Bounds on the energy as C–H3, C–H4 and C–H5 change: methylsodium, in cc-pVDZ

Methylsodium (CH₃Na, SMILES [Na]C). Its nuclei are fixed at these points, in Å:
Na 0 1.108 0
C 0 −1.218 0
H3 0.505 −1.628 −0.874
H4 −1.009 −1.628 0
H5 0.505 −1.628 0.874
We keep 8 electrons in 41 localized RHF/cc-pVDZ orbitals, and freeze 12 core electrons. They are 4 filled, 7 empty valence and 30 outer. We vary C–H3, C–H4 and C–H5, and find the orbitals anew at each point.

At each point H is the Hamiltonian in those orbitals, defined by its integrals rounded to doubles, and E₀ is its lowest singlet energy, in this finite basis and not the continuum. Energies are in millihartree, measured from −201.41646 hartree. Hartree–Fock means the solution that our iterations reach, which need not be the lowest. Bounds are proved, rounding errors included, and other numbers are only computed. The bounds are rounded outwards, and the windows between them come from the printed numbers. A solve can stop short of its optimum, usually by under 0.1 millihartree, so two solves of the same program can differ slightly.

A lower bound L comes from a semidefinite program that writes H − L as a sum of squares, plus terms that vanish at this electron number and spin. The P, Q and G conditions supply the squares O†O in which O is a sum of terms a_p a_q (P), of terms a†_p a†_q (Q), or of terms a†_p a_q and a constant (G). The T2′ condition supplies (C + u)†(C + u) + (C + v)(C + v)†, whose three-body parts cancel. Here C is a sum of cubic terms a†_p a_q a_r, and u and v are sums of single annihilators. The T1 condition supplies C†C + CC† with C a sum of terms a_p a_q a_r. For a singlet, T1 and T2′ each split by the spin of C, into a doublet and a quartet part. The quartet part of T2′ has no u or v, so it is plain T2. The dual program minimizes the energy over one- and two-electron density matrices that give the vanishing terms a zero mean and no allowed square a negative one. No real state need have these relaxed density matrices. A square's mean is a quadratic form in its coefficients, so each condition says that this form's matrix has no negative eigenvalue. To write it, we normal-order the terms with respect to Hartree–Fock, and count distinct products of spin-orbital operators as orthonormal.

In the tables of lower bounds, each row adds its own conditions to P, Q and G. T2′ there means its doublet part. Some rows restrict the index triples pqr of C, but not u and v. Occupied means filled in Hartree–Fock, and outer orbitals are the empty ones beyond the valence shells. Before the bound comes the lowest eigenvalue of the added matrix at the relaxed density matrices of P, Q and G (in the last row, of T1 and the T2 quartet at those of T2′), in thousandths. A negative eigenvalue is a violation, and any above −0.05 is shown as 0. The charge is the net charge of H3, H4 and H5, from intrinsic atomic orbitals (built on a minimal ANO-RCC basis, with the valence p shell on Na), with each outer orbital counted on its own atom.

Upper bounds come from selected-CI trial states of up to about a million determinants. For each state we try two or more choices of orbitals and starting point, suggested by a rough solve with the whole T2′ doublet, and keep the most promising. The number in brackets after each upper bound is the state's second-order perturbation correction, which estimates how far the bound is from the truth, unless the search has missed a lower state. Where a second-order correction has too many terms to sum, we estimate it from a random sample of them. After the rough solve, each solve starts near the trial state's density matrices or from an earlier solution, so a relaxed value that hardly affects the lower bound can stay too close to the trial state's.

To gauge the correlation, we look at some of the strongest pair excitations, which move both electrons of a filled orbital i to an empty one a. Each couples to Hartree–Fock by K = (ia|ia) and lies Δ above it, so mixing in that one alone changes the energy by Δ/2 − √(Δ²/4 + K²). We also test some standard approximations, for the same H, against the bounds, and round them towards the bounds. The Hartree–Fock and coupled-cluster equations have several solutions, and we give the ones that our iterations reach. Our Hartree–Fock solution need not be the lowest, and the approximations' errors depend on it. A leading U means that the method starts from unrestricted Hartree–Fock. Such a method mixes spins, so it may describe a lower state of another spin. We seek an unrestricted Hartree–Fock solution from ten random starts, go on with the most promising, and give it wherever it converges to more than 0.1 below the restricted one. We discard a search that doesn't converge, even if it has already gone far lower.

At 1.09 Å.
Hartree–Fock gives 0.0.
Pair excitations: σ(C–H3) → σ*(C–H3) has K = 151 and Δ = 1700, which give −13.3; σ(Na–C) → σ*(Na–C) has K = 66 and Δ = 564, which give −7.6.
Approximations: MP2 −170.1, CCSD −189.4, CCSD(T) −194.6.
The trial state has the natural occupations …, 1.95, 1.92, 0.05, 0.03, … and the charge 0.23, and gives E₀ ≤ −194.7 (−0.78).
conditions | T2′ triples | lowest eigenvalue | E₀ ≥ | window | relaxed charge
P, Q and G alone | 0 | – | −229.4 | 34.7 | 0.24
T1 | – | −6.7 | −226.0 | 31.3 | 0.23
T2 quartet | – | −6.2 | −216.7 | 22.0 | 0.23
T2′ with p occupied | 6724 | −18.5 | −217.5 | 22.8 | 0.25
T2′ in full | 68921 | −21.1 | −196.5 | 1.8 | 0.23
T2′, T1 and the T2 quartet | – | 0 | −196.5 | 1.8 | 0.23
Too high: MP2 by at least 24.6, CCSD by at least 5.3 and CCSD(T) by at least 0.1.

At 1.25 Å, where the nuclei that differ from the full geometry above are at H3 0.579 −1.689 −1.003; H4 −1.158 −1.689 0; H5 0.579 −1.689 1.003.
Hartree–Fock gives 32.1.
Pair excitations: σ(C–H3) → σ*(C–H3) has K = 152 and Δ = 1337, which give −17.1; σ(Na–C) → σ*(Na–C) has K = 60 and Δ = 685, which give −5.2.
Approximations: MP2 −142.7, CCSD −163.9, CCSD(T) −170.1.
The trial state has the natural occupations …, 1.94, 1.92, 0.05, 0.04, … and the charge 0.12, and gives E₀ ≤ −170.2 (−0.80).
conditions | T2′ triples | lowest eigenvalue | E₀ ≥ | window | relaxed charge
P, Q and G alone | 0 | – | −206.6 | 36.4 | 0.13
T1 | – | −7.5 | −203.1 | 32.9 | 0.13
T2 quartet | – | −7.6 | −193.7 | 23.5 | 0.13
T2′ with p occupied | 6724 | −22.7 | −194.4 | 24.2 | 0.15
T2′ in full | 68921 | −25.6 | −172.2 | 2.0 | 0.13
T2′, T1 and the T2 quartet | – | 0 | −172.2 | 2.0 | 0.13
Too high: MP2 by at least 27.5, CCSD by at least 6.3 and CCSD(T) by at least 0.1.

At 1.40 Å, where the nuclei that differ from the full geometry above are at H3 0.648 −1.746 −1.123; H4 −1.297 −1.746 0; H5 0.648 −1.746 1.123.
Hartree–Fock gives 100.2.
Pair excitations: σ(C–H4) → σ*(C–H4) has K = 153 and Δ = 1077, which give −21.3; σ(Na–C) → σ*(Na–C) has K = 53 and Δ = 828, which give −3.4.
Approximations: MP2 −78.7, CCSD −102.9, CCSD(T) −110.2.
The trial state has the natural occupations …, 1.93, 1.92, 0.05, 0.05, … and the charge 0.03, and gives E₀ ≤ −110.2 (−1.1).
conditions | T2′ triples | lowest eigenvalue | E₀ ≥ | window | relaxed charge
P, Q and G alone | 0 | – | −148.9 | 38.7 | 0.04
T1 | – | −9.4 | −145.0 | 34.8 | 0.04
T2 quartet | – | −9.6 | −135.9 | 25.7 | 0.04
T2′ with p occupied | 6724 | −27.6 | −136.5 | 26.3 | 0.05
T2′ in full | 68921 | −30.8 | −112.9 | 2.7 | 0.03
T2′, T1 and the T2 quartet | – | 0 | −112.8 | 2.6 | 0.03
Too high: MP2 by at least 31.5 and CCSD by at least 7.3. Between the bounds or within 0.1 of them: CCSD(T).

At 1.65 Å, where the nuclei that differ from the full geometry above are at H3 0.764 −1.84 −1.324; H4 −1.528 −1.84 0; H5 0.764 −1.84 1.324.
Hartree–Fock gives 230.9, and unrestricted 224.5 with ⟨S²⟩ = 0.67.
Pair excitations: σ(C–H5) → σ*(C–H5) has K = 154 and Δ = 768, which give −29.7; σ(C–H4) → outer pz(H4) has K = 77 and Δ = 3389, which give −1.7.
Approximations: MP2 43.2, CCSD 11.2, CCSD(T) 0.4, UMP2 72.1, UCCSD 13.4, UCCSD(T) 2.8.
The trial state has the natural occupations …, 1.89, 1.89, 0.11, 0.09, … and the charge −0.12, and gives E₀ ≤ −0.1 (−1.0).
conditions | T2′ triples | lowest eigenvalue | E₀ ≥ | window | relaxed charge
P, Q and G alone | 0 | – | −42.6 | 42.5 | −0.10
T1 | – | −14.2 | −37.9 | 37.8 | −0.10
T2 quartet | – | −13.2 | −29.4 | 29.3 | −0.10
T2′ with p occupied | 6724 | −35.3 | −30.8 | 30.7 | −0.10
T2′ in full | 68921 | −39.8 | −3.1 | 3.0 | −0.11
T2′, T1 and the T2 quartet | – | 0 | −3.1 | 3.0 | −0.11
Too high: MP2 by at least 43.3, CCSD by at least 11.3, CCSD(T) by at least 0.5, UMP2 by at least 72.2, UCCSD by at least 13.5 and UCCSD(T) by at least 2.9.

At 1.90 Å, where the nuclei that differ from the full geometry above are at H3 0.88 −1.934 −1.524; H4 −1.76 −1.934 0; H5 0.88 −1.934 1.524.
Hartree–Fock gives 351.1, and unrestricted 285.3 with ⟨S²⟩ = 1.80.
Pair excitations: σ(C–H4) → σ*(C–H4) has K = 154 and Δ = 565, which give −39.2; s(C) → σ*(C–H4) has K = 55 and Δ = 1119, which give −2.7.
Approximations: MP2 149.4, CCSD 106.4, CCSD(T) 89.6, UMP2 178.5, UCCSD 113.0, UCCSD(T) 101.5.
The trial state has the natural occupations …, 1.82, 1.80, 0.20, 0.16, … and the charge −0.21, and gives E₀ ≤ 89.2 (−1.0).
conditions | T2′ triples | lowest eigenvalue | E₀ ≥ | window | relaxed charge
P, Q and G alone | 0 | – | 42.7 | 46.5 | −0.18
T1 | – | −22.2 | 48.4 | 40.8 | −0.18
T2 quartet | – | −18.3 | 56.0 | 33.2 | −0.18
T2′ with p occupied | 6724 | −41.0 | 53.2 | 36.0 | −0.19
T2′ in full | 68921 | −49.0 | 85.2 | 4.0 | −0.21
T2′, T1 and the T2 quartet | – | 0 | 85.2 | 4.0 | −0.21
Too high: MP2 by at least 60.2, CCSD by at least 17.2, CCSD(T) by at least 0.4, UMP2 by at least 89.3, UCCSD by at least 23.8 and UCCSD(T) by at least 12.3.

At 2.30 Å, where the nuclei that differ from the full geometry above are at H3 1.065 −2.085 −1.845; H4 −2.13 −2.085 0; H5 1.065 −2.085 1.845.
Hartree–Fock gives 508.3, and unrestricted 318.7 with ⟨S²⟩ = 2.55.
Pair excitations: σ(C–H4) → σ*(C–H4) has K = 158 and Δ = 375, which give −57.7; s(C) → σ*(C–H5) has K = 66 and Δ = 1052, which give −4.1.
Approximations: MP2 269.8, CCSD 206.9, CCSD(T) 172.8, UMP2 235.3, UCCSD 199.8, UCCSD(T) 192.7.
The trial state has the natural occupations …, 1.66, 1.58, 0.43, 0.32, … and the charge −0.20, and gives E₀ ≤ 178.6 (−1.2).
conditions | T2′ triples | lowest eigenvalue | E₀ ≥ | window | relaxed charge
P, Q and G alone | 0 | – | 128.7 | 49.9 | −0.18
T1 | – | −32.9 | 134.5 | 44.1 | −0.17
T2 quartet | – | −32.4 | 140.6 | 38.0 | −0.18
T2′ with p occupied | 6724 | −52.1 | 136.9 | 41.7 | −0.18
T2′ in full | 68921 | −74.3 | 172.8 | 5.8 | −0.20
T2′, T1 and the T2 quartet | – | −0.6 | 172.8 | 5.8 | −0.20
Too high: MP2 by at least 91.2, CCSD by at least 28.3, UMP2 by at least 56.7, UCCSD by at least 21.2 and UCCSD(T) by at least 14.1. Between the bounds or within 0.1 of them: CCSD(T).

The best bounds put the energy relative to 1.09 Å in these intervals.
point | at least | at most
1.25 Å | 22.5 | 26.3
1.40 Å | 81.9 | 86.3
1.65 Å | 191.6 | 196.4
1.90 Å | 279.9 | 285.7
2.30 Å | 367.5 | 375.1
They prove that 1.09 Å is the lowest of these points.